Stability against breakup of a negative biexciton with hole masses 3 and 1 and electron masses 10, 3 and 3 in a plane

Five point charges move in a continuous plane, with H = Σ pᵢ²/2mᵢ + Σᵢ<ⱼ qᵢqⱼ/rᵢⱼ and ħ = 1. Particles 1 to 5 have charges −1, +1, −1, −1, +1 and masses 10, 3, 3, 3, 1. E is the bottom of the spectrum, at zero total momentum, with identical particles symmetric in space. Labels such as 12 name groups of particles. Is there a bound state, and by how much?

All bounds are rounded outwards (lower ones down, upper ones up). Percentages come from the printed numbers and, except the first trial function's, are rounded down.

By the HVZ theorem the continuum starts at the lowest breakup into two fragments. A trial energy proves binding only against lower bounds on those. A fragment with no attraction counts as 0, and a pair with attraction −g/r and ν = 1/mᵢ + 1/mⱼ has −2g²/ν. Triples are bounded below by a verified local energy (Barta) or by their pairs, and quadruples by a splitting into triples. Upper bounds come from Gaussians or from their own breakups. Rounded outwards:
12: g = 1, ν = 13/30, energy [−4.6154, −4.6153]
15: g = 1, ν = 1.1, energy [−1.8182, −1.8181]
23, 24: g = 1, ν = 2/3, energy −3
35, 45: g = 1, ν = 4/3, energy −1.5
123, 124: [−4.6919, −4.6683], at least 1.1% below its pair 12
125: [−4.6232, −4.6153], not shown to be below its pair 12
135, 145: [−1.9932, −1.9757], at least 8.6% below its pair 15
234: [−3.3913, −3.3647], at least 12% below its pair 23
235, 245: [−3.0092, −3.0004], at least 0.013% below its pair 23
345: [−1.7412, −1.7306], at least 15% below its pair 35
1234: [−5.3841, −4.6683]
1235, 1245: [−7.2644, −6.2822]
1345: [−2.5626, −1.9757]
2345: [−5.7147, −4.9500]

The breakups, up to symmetry, are:
fragments | their charges | energy
345 + 12 | −1, 0 | [−6.3566, −6.3459]
1235 + 4 | 0, −1 | [−7.2644, −6.2822]
123 + 45 | −1, 0 | [−6.1919, −6.1683]
234 + 15 | −1, 0 | [−5.2095, −5.1828]
135 + 24 | −1, 0 | [−4.9932, −4.9757]
2345 + 1 | 0, −1 | [−5.7147, −4.9500]
1234 + 5 | −2, +1 | [−5.3841, −4.6683]
125 + 34 | +1, −2 | [−4.6232, −4.6153]
235 + 14 | +1, −2 | [−3.0092, −3.0004]
1345 + 2 | −2, +1 | [−2.5626, −1.9757]
134 + 25 | −3, +2 | 0
The threshold is in [−7.2644, −6.3459].

A first trial function is exp(−Σ aᵢⱼrᵢⱼ²), with a₁₂ = 8.4, a₁₅ = 0.0087, a₂₃ = a₂₄ = 0.024, a₃₅ = a₄₅ = 0.36 and the rest zero. Its kinetic energy is Σaν ≈ (8.4 × 13/30 + 0.0087 × 1.1 + 2 × 0.024 × 2/3 + 2 × 0.36 × 4/3) ≈ 4.64. Each ⟨1/r⟩ is √(2π/Ω), where Ω is the pair's resistance in a network of conductances aᵢⱼ: Ω₁₂ = 0.1189, Ω₁₃ = Ω₁₄ = 19.06, Ω₁₅ = 18.71, Ω₂₃ = Ω₂₄ = 18.97, Ω₂₅ = 18.63, Ω₃₄ = 5.208, Ω₃₅ = Ω₄₅ = 2.677. The potential energy is −7.269 + 2 × 0.5742 − 0.5795 − 2 × 0.5755 + 0.5807 + 1.098 − 2 × 1.532 ≈ −9.24. The total, about −4.60, is 37% short of −7.2644.

Sums of such Gaussians, symmetrized and with every aᵢⱼ locally optimized as a random search adds terms, under a growing cap on their widths, give in ball arithmetic the upper bounds U. Margins are relative, and rounded down.
Gaussians | U | margin below −7.2644 | below −6.3459 (no proof) | seconds
1 | −4.92 | −32.3% | −22.5% | 0.08
4 | −6.08 | −16.4% | −4.20% | 0.4
12 | −6.41 | −11.8% | 1.01% | 1
35 | −6.6122 | −8.98% | 4.19% | 2.2
100 | −6.6684 | −8.21% | 5.08% | 7.0
300 | −6.6798 | −8.05% | 5.26% | 29

The best U is 0.33 below the fragments' own upper bound, but two upper bounds prove nothing. Binding stays unproved until 1235 + 4 can be shown to lie above −6.6798. A separate splitting of H into triples gives E ≥ −9.583, so the binding energy is at most 3.24.

In the last trial state (⟨1/r⟩ is rounded so as to raise the energy, and ⟨r⟩ is uncertified):
pairs | qᵢqⱼ | ⟨1/r⟩ | ⟨r⟩ | ⟨r⟩ of the pair alone
12 | −1 | 8.0013 | 0.270 | 0.217
13, 14 | +1 | 1.8303 | 0.865 | –
15 | −1 | 2.3538 | 0.810 | 0.550
23, 24 | −1 | 2.5331 | 0.835 | 0.333
25 | +1 | 1.9458 | 0.846 | –
34 | +1 | 1.2429 | 1.15 | –
35, 45 | −1 | 2.3937 | 0.844 | 0.667